Bounds on the spin states of a square-planar d⁶ complex

The cluster has seven orbitals and 10 electrons, with model parameters in eV:
- ion A: orbitals xz, yz, xy, z² and x²−y² at ε = −25.2, with x²−y² raised by 1.5; U = 6, J = 0.8
- ligand L: orbitals z² and x²−y² at ε = 0; no interaction
Each atom has Σ εᵢnᵢ + U Σ nᵢ↑nᵢ↓, plus Kanamori's (U − 5J/2)nᵢnⱼ − 2J Sᵢ·Sⱼ + J(c†ᵢ↑c†ᵢ↓cⱼ↓cⱼ↑ + h.c.) for each pair of its orbitals. The hopping −t Σσ (c†ᵢσ cⱼσ + h.c.) has t = 1.5 for A(z²)–L(z²); t = 2.55 for A(x²−y²)–L(x²−y²). Ligand orbitals are named after the d orbitals whose symmetry they share.

E(S) is this finite model's lowest energy with total spin S, measured from −90.1 eV, the rounded minimum without hopping. Which spin is lowest, and how much of the Hilbert space does a proof need?

Bounds are rounded outwards (lower ones down, upper ones up, after a tiny safety margin that can shift even round values). Unless stated otherwise, differences and percentages come from the printed numbers.

Write n(s) for an atom with n electrons and spin s. The atomic multiplets used below are
- A: 6(2) at −90.1; 6(1) at −87.911; 6(0) at −86.311; 7(3/2) at −88.1 and −86.6; 7(1/2) at −86.785 and −85.7; 8(1) at −82.5 and −81; 8(0) at −82.038, −80.9 and −79.4
- L: 0 for any filling

Sort the states of spin S into classes by the multiplet on each atom. If a state's parts have lengths xₖ, then ⟨H⟩ ≥ Σ fₖxₖ² − 2Σ τₖₗxₖxₗ, where fₖ is class k's atomic energy and τₖₗ, for l < k, is the norm of the hopping between two classes. So this comparison matrix's lowest eigenvalue bounds E(S) from below. H also conserves the parity of the electron count in each of {A(z²), L(z²)}, {A(x²−y²), L(x²−y²)}, A(xz), A(yz) and A(xy), so each parity sector can have its own matrix, and E(S) is at least the least of their bounds. Numerically a lowest state lies in (even, even, even, even, even) for S = 0, (odd, even, even, odd, even) for S = 1 and (odd, odd, odd, even, odd) for S = 2. There the matrix has 18 classes for S = 0, 13 classes for S = 1 and four classes for S = 2, of which the table lists the main ones.

class | A L | f | τ to earlier rows, S = 0 | τ to earlier rows, S = 1 | τ to earlier rows, S = 2 | x² at the bound, S = 1 | true weight
1 | 6(2) 4(0) | 0 | no such state | no such state | – | – | –
2 | 7(3/2) 3(1/2) | 2 | no such state | – | 1.50 to 1 | 0.347 | 0.379
3 | 6(1) 4(0) | 2.189 | no such state | 2.84 to 2 | no such state | 0.330 | 0.359
4 | 7(1/2) 3(1/2) | 3.315 | – | 1.48 to 3 | no such state | 0.092 | 0.084
5 | 7(3/2) 3(1/2) | 3.5 | no such state | no such state | 2.55 to 1 | – | –
6 | 6(0) 4(0) | 3.789 | 1.81 to 4 | no such state | no such state | – | –
7 | 7(1/2) 3(1/2) | 4.4 | 3.48 to 6 | 2.01 to 3 | no such state | 0.096 | 0.074
8 | 8(1) 2(0) | 7.6 | no such state | 1.22 to 2, 1.74 to 4, 0.866 to 7 | no such state | 0.026 | 0.016
9 | 8(1) 2(1) | 7.6 | 3.01 to 4, 1.59 to 7 | 0.866 to 2, 2.46 to 4, 1.22 to 7 | no such state | 0.032 | 0.025
10 | 8(0) 2(0) | 8.062 | 2.10 to 4 | no such state | no such state | – | –
11 | 8(1) 2(0) | 9.1 | no such state | 2.94 to 2, 0.232 to 4, 2.08 to 7 | no such state | 0.051 | 0.046
12 | 8(1) 2(1) | 9.1 | no such state | no such state | 2.55 to 2, 1.50 to 5 | – | –
13 | 8(0) 2(0) | 9.2 | 1.74 to 4, 0.919 to 7 | no such state | no such state | – | –
14 | 8(0) 2(0) | 10.7 | 0.284 to 4, 3.61 to 7 | no such state | no such state | – | –
the rest | … | … | … | … | … | 0.026 | 0.017

With their entries unrounded, the whole matrices' lowest eigenvalues are at least −1.774, −2.612 and −2.030. Next, keep all states below a cut in f. Alone they give an upper bound. Keeping their coupling to the rest, whose own block is replaced by floors from its comparison matrix, gives a lower bound. For S = 1 the cuts keep 0, 18, 129, 190 and 200 of 210 states. The last row is a verified diagonalization, and the others took 0.6 s in all.

method | E(0) | E(1) | E(2)
classes by charge alone | ≥ −2.412 | ≥ −2.967 | ≥ −2.448
classes by multiplet | ≥ −2.964 | ≥ −4.261 | ≥ −2.178
classes by multiplet and parity | ≥ −1.774 | ≥ −2.612 | ≥ −2.030
cut at 1 eV | ≥ −1.774 | ≥ −2.612 | [−2.030, 0.001]
cut at 3 eV | ≥ −1.774 | [−2.612, −0.746] | [−2.030, −0.802]
cut at 6 eV | [−1.774, 0.026] | [−2.612, −1.373] | [−2.030, −1.813]
cut at 10 eV | [−1.649, −1.106] | [−2.361, −2.305] | [−2.030, −2.029]
cut at 16 eV | [−1.599, −1.387] | [−2.361, −2.305] | [−2.030, −2.029]
all states | [−1.5806, −1.5805] | [−2.3607, −2.3606] | [−2.0299, −2.0298]

For S = 1 the multiplet bound in the sector shown misses the last row's upper end by 0.2514 eV, or 11% of |E(1)|, which measures the gain from hopping. Making the true state's couplings between classes all negative accounts for 29% of the unrounded slack; that part is interference around loops of classes. Finer classes needn't help: for S = 0 and 1, splitting the charge classes by multiplet lowers the bound. The ground state is a triplet, and the quintet is 330.7 to 330.9 meV higher. Given its upper bound, the rows down to classes by multiplet and parity already exclude the other spins shown.

With every hopping scaled, the bound by multiplet and parity and a numerical eigenvector give these brackets.

factor | E(0) | E(1) | E(2) | width/|E(1)|
0.25 | [2.6786, 2.6868] | [1.2298, 1.2376] | [−0.17842, −0.17841] | –
0.5 | [1.390, 1.435] | [0.116, 0.168] | [−0.64405, −0.64404] | –
1.5 | [−5.342, −4.934] | [−5.696, −5.170] | [−3.69341, −3.69340] | 10%
2 | [−9.129, −8.478] | [−8.956, −8.131] | [−5.48555, −5.48554] | 10%